Weighted clusters for the spin-1/2 Heisenberg model on a modulated diamond lattice, J = (0.2, 0.5, 1, −1)

Spins 1/2 sit on an infinite diamond lattice with a periodic pattern of couplings. Its 3D cell has four sites (A, B1, B2, C), and C(0,0,−1) is C shifted by (0,0,−1) cells. Each cell's eight bonds form four symmetry classes:
class 1, J₁ = 0.2: A–B1, A–B2 (making three-site paths)
class 2, J₂ = 0.5: B1–C, B2–C(0,0,−1) (making three-site paths)
class 3, J₃ = 1: A–B1(−1,0,0), A–B2(0,−1,0) (making three-site paths)
class 4, J₄ = −1: B1–C(0,−1,0), B2–C(−1,0,−1) (making three-site paths)
H = Σ J Sᵢ·Sⱼ counts each bond once, with ħ = 1. Bound the ground-state energy per site, e.

Bounds are rounded outwards (lower ones down, upper ones up). Unless stated otherwise, gaps and percentages come from the printed numbers.

Let c₁, c₂, c₃, c₄ be the means of ⟨S·S⟩ over each class. Then e = 0.1 c₁ + 0.25 c₂ + 0.5 c₃ − 0.5 c₄. Adding angular momenta shows −c₄ ≥ −1/4 on a bond, 2c₃ ≥ −1 on a two-arm star (A, B1(−1,0,0), B2(0,−1,0)), c₂ + c₃ ≥ −1 on a two-arm star (B1, C, A(1,0,0)) and c₁ + 2c₃ ≥ −5/4 on a three-arm star (A, B1, B1(−1,0,0), B2(0,−1,0)). Multiplying by 0.5, 0.025, 0.25 and 0.1 and summing gives e ≥ −0.5250.

Any state bounds e from above. These repeat a unit along the given cell vectors, perhaps with commuting or disjoint gates on top, so that interval arithmetic can evaluate them on the infinite lattice.
optimized unit | repeated by | e ≤
eight unentangled spins | (1,1,0) (1,−1,0) (0,0,1) | −0.2875 + 10⁻⁶
eight spins with 16 commuting gates exp(−iθSᶻSᶻ), one a bond, in local axes | (1,1,0) (1,−1,0) (0,0,1) | −0.3852
one 16-site cluster | (1,1,1) (1,1,−1) (1,−1,0) | −0.3923
one 16-site cluster joined by three 4-site and one 3-site gate | (2,0,0) (0,2,0) (0,0,1) | −0.3988

For Anderson's cluster bound, spread one cell's total couplings, 0.4 for c₁, 1 for c₂, 2 for c₃ and −2 for c₄, over the matching terms in a cluster, to make an operator W. Averaged over its symmetry copies, ⟨W⟩ = 4e in the ground state, so e ≥ λ/4 for its lowest eigenvalue λ. The weights can be tuned, and other terms added with weights that cancel over equivalent places, since neither changes that average. These are six of 47 clusters tried with tuned weights, each the best trade-off of bound and simplicity in its size range, except V, picked as a weaker contrast:
I, a hexagon with one of its twelve neighbours: A, B2, A(0,1,0), B1(−1,1,0), C(−1,0,0), B1(−1,0,0), A(−1,0,0)
II, a hexagon with three of its twelve neighbours: A, B2, A(0,1,0), B1(−1,1,0), C(−1,0,0), B1(−1,0,0), A(−1,0,0), A(−1,1,0), B2(0,0,1)
III, a hexagon with four of its twelve neighbours and one further site: A, B1, C(0,−1,0), B2(0,−1,1), C(−1,−1,0), B1(−1,0,0), A(0,0,1), B1(−1,−1,0), B1(0,−1,0), B2(0,−1,0), A(0,−1,0)
IV, a hexagon with six of its twelve neighbours and one further site: A, B1, C(0,−1,0), B2(0,−1,1), C(−1,−1,0), B1(−1,0,0), A(0,0,1), B1(−1,−1,0), B1(0,−1,0), B2(0,−1,0), A(0,−1,0), C(−1,0,0), B2(−1,−1,1)
V, A with its four neighbours and eight further sites: A, B1(−1,0,0), B2(0,−1,0), B1, B2, A(−1,0,0), A(0,−1,0), A(1,0,0), A(0,1,0), C(−1,−1,0), C(−1,−1,−1), C(−1,0,0), C(0,−1,−1)
VI, a hexagon with seven of its twelve neighbours and one further site: A, B1, C(0,−1,0), B2(0,−1,1), C(−1,−1,0), B1(−1,0,0), A(0,0,1), B1(−1,−1,0), B1(0,−1,0), B2(0,−1,0), A(0,−1,0), C(−1,0,0), C, B2(−1,−1,1)

The table has certified lower bounds on e, with the number of free weights in brackets. The gap is from a row's best bound to the best trial state's energy, relative to that energy's magnitude, 0.3988.
cluster | sites | bonds by class | equal weights | tuned weights | added pair terms | added four-site terms | gap | seconds
I | 7 | 2+1+3+1 | −0.4705 | −0.4605 (3) | −0.4574 (5) | −0.4574 (6) | 15% | 0.1
II | 9 | 3+1+3+2 | −0.4807 | −0.4568 (5) | −0.4544 (10) | −0.4538 (30) | 14% | 0.5
III | 11 | 3+3+4+3 | −0.4741 | −0.4453 (9) | −0.4348 (17) | not run | 9.0% | 0.6
IV | 13 | 3+5+4+3 | −0.4955 | −0.4413 (11) | −0.4309 (32) | not run | 8.0% | 9
V | 13 | 4+2+4+2 | −0.5455 | −0.4641 (2) | −0.4355 (7) | not run | 9.2% | 2
VI | 14 | 3+6+4+3 | −0.5048 | −0.4413 (12) | −0.4302 (41) | not run | 7.9% | 18
On VI, tuned weights close 60% of the gap from −0.5048 and added pair terms 10%.

Number the sites of IV from 1 to 13. Each row's terms share its weight evenly.
for | terms | equal weight | mean in a ground state of that W | tuned weight
c₁ | 1–2 | 2/15 | −0.076 | 0.157
c₁ | 9–11 | 2/15 | −0.078 | 0.06
c₁ | 10–11 | 2/15 | −0.029 | 0.183
c₂ | 3–4 | 0.2 | −0.103 | 0.234
c₂ | 3–9 | 0.2 | −0.575 | 0.054
c₂ | 5–8 | 0.2 | −0.086 | 0.409
c₂ | 5–13 | 0.2 | −0.597 | 0.174
c₂ | 6–12 | 0.2 | −0.552 | 0.129
c₃ | 1–6 | 0.5 | −0.325 | 0.939
c₃ | 1–10 | 0.5 | −0.622 | 0.679
c₃ | 4–7 | 0.5 | −0.675 | 0.178
c₃ | 8–11 | 0.5 | −0.729 | 0.204
c₄ | 2–3 | −2/3 | 0.235 | −0.157
c₄ | 4–5 | −2/3 | 0.171 | −0.658
c₄ | 5–6 | −2/3 | 0.193 | −1.185
Equal weights let c₃ be −0.729 on 8–11 but −0.325 on the equivalent 1–6. Tuning gives these two terms the weights 0.20 and 0.94, and both means become −0.480 in a mixture of the tuned W's lowest states. For total Sᶻ = 1/2, 3/2, 5/2, 7/2, 9/2, W's lowest levels are −1.7649, −1.7650, −1.7123, −1.5616, −1.3260, and no other sector goes below the least of them. With these rounded weights, interval Cholesky factorization proves W ≥ −1.7651, so e ≥ −0.4413.

That optimum still tells apart operators that the lattice makes equivalent. Added terms equalize the sets (a), (b) and (c) in turn, each the best of up to four tried, using four of the 21 further free weights.
set | added terms | mean just before its turn | weight
(a) | S·S on 2–9 | −0.352 | −0.06
(a) | S·S on 4–13 | −0.221 | −0.07
(a) | S·S on 6–8 | −0.149 | 0.13
(b) | S·S on 2–10 | 0.079 | 0.11
(b) | S·S on 8–10 | −0.043 | −0.11
(c) | S·S on 1–3 | 0.050 | −0.07
(c) | S·S on 7–12 | 0.142 | 0.07
The 15 earlier weights are now 0.26, 0.03, 0.11, 0.26, 0.08, 0.31, 0.2, 0.15, 0.96, 0.7, 0.21, 0.13, −0.29, −0.76, −0.95. With this rounding, W ≥ −1.7473, so e ≥ −0.4369, a gain of 0.0044. With unrounded weights, the three steps bring 37%, 41% and 22% of the gain. The table's −0.4309 comes from a separate certificate, with all 32 free weights tuned to seven decimals.

The best lower bound is the table's entry for VI with added pair terms, whose certificate isn't printed. So −0.4302 ≤ e ≤ −0.3988, which is 0.1113 to 0.1427 below the unentangled state's −0.2875. Diagonalizing 16 sites with periods (1,1,1) (1,1,−1) (1,−1,0) gives an uncertified −0.4140.
uncertified mean | optimum of cluster VI | best trial state | difference × coefficient in e
c₁ | 0.0121 | 0.0953 | 0.0083
c₂ | −0.4051 | −0.2998 | 0.0263
c₃ | −0.4807 | −0.4768 | 0.0020
c₄ | 0.1794 | 0.1901 | −0.0054
The last column adds up to 0.0312, which differs from cluster VI's gap of 0.0314 owing to rounding.

Retuning cluster IV, without added terms, at other values of J₁ gives these bounds, beside its uncertified means:
J₁ | e ≥ | c₁ | c₂ | c₃ | c₄
−0.4 | −0.4788 | 0.21 | −0.39 | −0.47 | 0.21
−0.2 | −0.4589 | 0.19 | −0.39 | −0.47 | 0.21
0 | −0.4435 | 0.11 | −0.40 | −0.48 | 0.20
0.4 | −0.4553 | −0.20 | −0.39 | −0.45 | 0.18
0.6 | −0.4801 | −0.28 | −0.37 | −0.42 | 0.18
1 | −0.5467 | −0.37 | −0.35 | −0.37 | 0.18
Used as a trial state at another J₁, the original ground state has energy e + (0.5 c₁)(J₁ − 0.2), which can't be below that row's bound. Since e ≤ −0.3988, J₁ = 1 gives c₁ ≥ (−0.5467 + 0.3988)/0.4 ≥ −0.370.